A two-dimensional donor in a disc with a magnetic field: Temple and Lehmann bounds

In effective atomic units, H = ½(−i∇ + A)² − 2/r acts in the 2D continuum region r < 3, with ψ = 0 at r = 3. The vector potential A_φ = 0.125r describes a uniform field B = 0.25. States go as e^(imφ). Enclose E, the lowest level with m = −3. Levels are counted within that sector.

Bounds, including intermediate ones, are rounded outwards (lower ones down, upper ones up). Gaps and percentages come from the printed numbers.

If E < ρ ≤ E₂, the second level, then (H − E)(H − ρ) ≥ 0. That gives Temple's E ≥ ⟨H⟩ − variance/(ρ − ⟨H⟩) whenever ⟨H⟩ < ρ. Here ½(m/r + A_φ)² = 4.5/r² − 0.375 + 0.0078125r². The terms −0.375 + 0.0078125r² are at least −0.375. Removing the wall at r = 3 lowers every level, to the Coulomb level n = 3 + 3/2 = 9/2, so E₂ ≥ −2²/(2·4.5²) − 0.375 ≥ −0.4738. A share 0.18 of the kinetic energy holds −2/r above its level n = 7/2, −(8/49)/0.18. The other 0.82 sees the empty cavity, whose second level exceeds 5.293, so E₂ ≥ 0.82·5.293 − (8/49)/0.18 − 0.375 ≥ 3.058. The tangent 2/r ≤ (11/8)/r² + 8/11 turns the empty cavity's Bessel order 3 into 5/2. That function's second positive zero exceeds 9.095, so E₂ ≥ 9.095²/18 − 8/11 − 0.375 ≥ 3.493. Rounding down, take ρ = 3.4.

Put r = 3x and write the radial function as r³ f(x). On 0 < x < 1,
  Hf = [−64x f″ − 448f′ − (768 + 432x − 81x³)f]/(1152x).
The measure is x⁷ dx, and f needs f(1) = 0. The first three basis functions are
  f₁ = 1 − x,  Hf₁ = −(5/18)/x + 7/24 + (3/8)x + (9/128)x² − (9/128)x³
  f₂ = x − x²,  Hf₂ = −(7/18)/x + 2/9 + (7/24)x + (3/8)x² + (9/128)x³ − (9/128)x⁴
  f₃ = x² − x³,  Hf₃ = −8/9 + (5/6)x + (7/24)x² + (3/8)x³ + (9/128)x⁴ − (9/128)x⁵
i, j | ⟨fᵢ, fⱼ⟩ | ⟨fᵢ, Hfⱼ⟩ | ⟨Hfᵢ, Hfⱼ⟩
1, 1 | 1/360 | 17903/5322240 | ≈0.0130148753
1, 2 | 1/495 | 42607/14826240 | ≈0.0148369327
2, 2 | 1/660 | 108961/41513472 | ≈0.0174005669
1, 3 | 1/660 | 512773/207567360 | ≈0.0161266046
2, 3 | 1/858 | 9437/3991680 | ≈0.0192580714
3, 3 | 1/1092 | 67783/30750720 | ≈0.0216385133

Alone, f₁ has ⟨H⟩ = 17903/14784 ≈ 1.21 and variance 3.219. Subtracting 3.219/2.19 ≈ 1.47 gives E ≥ −0.26.
The 2×2 secular equation ε² − 6.08773ε + 4.47367 ≈ 0 has roots 0.85493 and 5.2329 (rounded up), so E ≤ 0.85493. Lehmann's vector, which maximizes the Temple bound, is near
  f = 5f₁ − 4f₂ = 5 − 9x + 4x²,
  Hf = (1/6)/x + 41/72 + (17/24)x − (147/128)x² − (81/128)x³ + (9/32)x⁴,
with ⟨H⟩ = 770795/891072 ≈ 0.86502 and variance 0.05179. Subtracting 0.05179/2.535 ≈ 0.02043 gives E ≥ 0.8445.
The 3×3 secular equation ε³ − 16.46605ε² + 56.99795ε − 37.14034 ≈ 0 has roots 0.84919, 3.6569 and 11.960 (rounded up), so E ≤ 0.84919. Lehmann's vector is near
  f = 16f₁ − 21f₂ + 7f₃ = 16 − 37x + 28x² − 7x³,
  Hf = (67/18)/x − 56/9 + (137/24)x − (113/24)x² + (3/128)x³ + (63/32)x⁴ − (63/128)x⁵,
with ⟨H⟩ ≈ 0.8492964 and variance 0.0021464. Subtracting 0.0021464/2.5507 ≈ 0.0008415 gives E ≥ 0.848454.

More polynomials close the gap, which is given relative to Δ = E₂ − E ≈ 2.78:
functions | Ritz upper | Temple with Ritz's vector | Lehmann lower | gap/Δ | seconds
1 | 1.3 | −0.3 | −0.3 | 0.58 | 0.002
2 | 0.855 | 0.800 | 0.844 | 0.0040 | 0.003
3 | 0.84919 | 0.84775 | 0.84852 | 2.4e-4 | 0.004
4 | 0.849011 | 0.848723 | 0.848924 | 3.1e-5 | 0.004
6 | 0.848996766 | 0.848996520 | 0.848996673 | 3.3e-8 | 0.008

The lower bound that each floor gives, with three functions (the last is min Hψ/ψ for a polynomial with one node):
floor | ρ | Lehmann
free atom | −0.4738 | no bound
shared kinetic energy | 3.058 | 0.848396
inverse-square tangent | 3.493 | 0.848563
local energy | 3.63 | 0.848624
At ρ = 3.4, raising the lower bound from 0.84852 to 0.848996673 closes 71% of the 3-function gap.

Local-energy bounds on the same level with ∂ψ/∂r = −σψ at r = 3:
σ | lower | upper
0 | −0.1804 | −0.1803
0.3 | −0.0206 | −0.0205
3 | 0.5354 | 0.5355
∞ (ψ = 0) | 0.8489 | 0.8490
The level crosses zero between σ = 0.3 and 3.